Onsager's bound for 38 line charges in a round harmonic trap

38 classical line charges (or point vortices) move in a plane: 30 of kind A (charge q = 3, stiffness s = 1), 2 of kind B (charge q = 3, stiffness s = 3) and 6 of kind C (charge q = 2, stiffness s = 6). A pair at distance r has the energy −qq′ ln r, and the trap gives each particle qsρ²/2, where ρ is its distance from the centre. A charge 4 of the same sign is fixed at the centre. Enclose the lowest energy E₀.

Bounds are rounded outwards (lower ones down, upper ones up). Percentage gaps come from the printed bounds.

Onsager's idea is to smear each charge over a disc of radius a. By Newton's theorem that can only lower the repulsions, and it adds the self-energy q²(1/8 − ½ ln a). The result is a charged fluid, whose energy is convex in its density, so it can't lie below the fluid's equilibrium.

The fluid. A layer that encloses the charge y balances at ρ² = y/s, and adds (y/2)(1 − ln(y/s)) per unit charge, whose integral is y²(3/8 − ¼ ln(y/s)). Stiffer kinds lie inside, with empty gaps between them.
kind | y | ρ | energy
C | 4 to 16 | 0.816 to 1.633 | 25.605
B | 16 to 22 | 2.309 to 2.708 | −48.450
A | 22 to 112 | 4.69 to 10.583 | −9900.696
The total is −9923.541.

Smearing also raises a particle's trap energy by (1/4)qsa². The two costs are least at a² = q/s, when the disc has the fluid's density, and then total q²(3/8 − ½ ln a). The table uses the unrounded a.
kind | a | cost each | cost in all
A | 1.7321 | 0.90312 | 27.094
B | 1 | 3.375 | 6.750
C | 0.5774 | 2.59861 | 15.592
Subtracting 49.436 gives E₀ ≥ −9972.98.

The best of 300 numerical descents gives −9972.98 ≤ E₀ ≤ −9964.57. Its particles lie at these ρ:
kind | fluid | crystal | 2a | median distance to the nearest particle of any kind
A | 4.69–10.58 | 12 at 6.09–6.39, 18 at 9.09–9.21 | 3.46 | 3.09
B | 2.31–2.71 | 2 at 2.34 | 2.00 | 1.65
C | 0.82–1.63 | 6 at 1.21–1.38 | 1.15 | 1.07

Overlapping discs account for 1.7% of the gap (uncertified, from unrounded values): 48 AA pairs within 3.46, the closest at 2.96 (1.7%) and 4 CC pairs within 1.15, the closest at 1.07 (under 0.1%). The rest is the smeared crystal's energy above the fluid's. Relative to Σq² = 312, the gap is 2.7%. Other shapes, each at its best size, do no better:
smearing | lower bound | gap
hollow rings | −9988.1 | 7.5%
Gaussian clouds | −9979.0 | 4.6%
discs of one radius, 1.317 | −9997.7 | 11%